Frustrating spins 1/2 on a triangular cupola

All 9 sites have spin s = 1/2. H = Σ J Sᵢ·Sⱼ over 15 bonds:
J = 1 on 1–2, 1–6, 2–3, 2–7, 3–4, 4–5, 4–8, 5–6, 6–9
J = x on 1–7, 3–8, 5–9, 7–8, 7–9, 8–9
As x rises from 0, bound the first point x* at which the ground state's total spin changes.

Bounds are rounded outwards (lower ones down, upper ones up), and the intercepts and slopes of the states' lines are rounded up. Percentages come from the printed bounds.

Write H = A + xB. For x ≤ 0, Lieb–Mattis applies to the sublattices {1,3,5,7,8,9} and {2,4,6}, of spins 6×1/2 = 3 and 3×1/2 = 3/2, so S = 3/2. Let E be the lowest energy with S = 3/2, and F that of the other 4 sectors. Certified diagonalization (<0.1 s) gives, at x = 0:
S | multiplets | energy ≥ | slope ⟨B⟩ ≤
1/2 | 42 | −3.246 | −0.299
3/2 | 48 | −3.610 | 1.214
5/2 | 27 | −2.151 | 1.344
7/2 | 8 | −0.117 | 1.434
9/2 | 1 | 2.249 | 1.501

Split B into solvable pieces, with S(…) summing spins:
  S₇·S(1,8) ≥ −(1/2)×(1 + 1) = −1; likewise S₈·S(3,9) and S₉·S(5,7)
So B ≥ −3×1 = −3. By Weyl, F ≥ −3.246 − 3x while E's state at x = 0 gives E ≤ −3.609 + 1.214x, so x* ≥ 0.363/4.214 ≥ 0.0861.

E and F are concave, so they lie above their chords and below their states' lines ⟨A⟩ + x⟨B⟩. The spin holds while one of E's lines is under F's chords, and has changed once one of F's lines is under E's chords. A coarse scan first finds the spin changed at x = 0.5, so start there.
x = 0.5: E ≥ −3.09 with line −3.472 + 0.767x, and F ≥ −3.549 (S = 1/2) with line −3.143 − 0.809x.
  −3.609 + 1.214x minus F's chord is −0.363 at 0 and 0.547 at 0.5, so x* ≥ 0.5×0.363/0.91 ≥ 0.199.
  −3.143 − 0.809x minus E's chord is 0.467 at 0 and −0.4575 at 0.5, so x* ≤ 0.5×0.467/0.9245 ≤ 0.253.
x = 0.23: E ≥ −3.345 with line −3.592 + 1.08x, and F ≥ −3.356 (S = 1/2) with line −3.214 − 0.613x.
  −3.592 + 1.08x minus F's chord is −0.346 at 0 and 0.0124 at 0.23, so x* ≥ 0.23×0.346/0.3584 ≥ 0.2220.
  −3.214 − 0.613x minus E's chord is 0.396 at 0 and −0.00999 at 0.23, so x* ≤ 0.23×0.396/0.40599 ≤ 0.2244.
x = 0.223: E ≥ −3.3517 with line −3.5935 + 1.0848x, and F ≥ −3.351 (S = 1/2) with line −3.2156 − 0.6067x.
  [0, 0.223] is safe: at worst, at 0.223, −3.3515 < −3.3510.
  −3.5935 + 1.0848x minus F's chord is −0.0005896 at 0.223 and 0.012004 at 0.23, so x* ≥ 0.223 + 0.007×0.0005896/0.0125936 ≥ 0.2233.
  −3.2156 − 0.6067x minus E's chord is 0.0008059 at 0.223 and −0.010141 at 0.23, so x* ≤ 0.223 + 0.007×0.0008059/0.0109469 ≤ 0.2236.

So 0.2233 ≤ x* ≤ 0.2236. The width is 0.13% of the lower end, and Weyl's bound reached 39% of that end. To first order in x, S = 1/2 would cross at (−3.246 + 3.61)/(1.214 + 0.299) ≈ 0.241. Classical spins start to cant near 0.153. Further diagonalization finds a ground state with S = 1/2 at x = 0.224, 0.5, 1, 1.5, 2, 3, 5 and 10.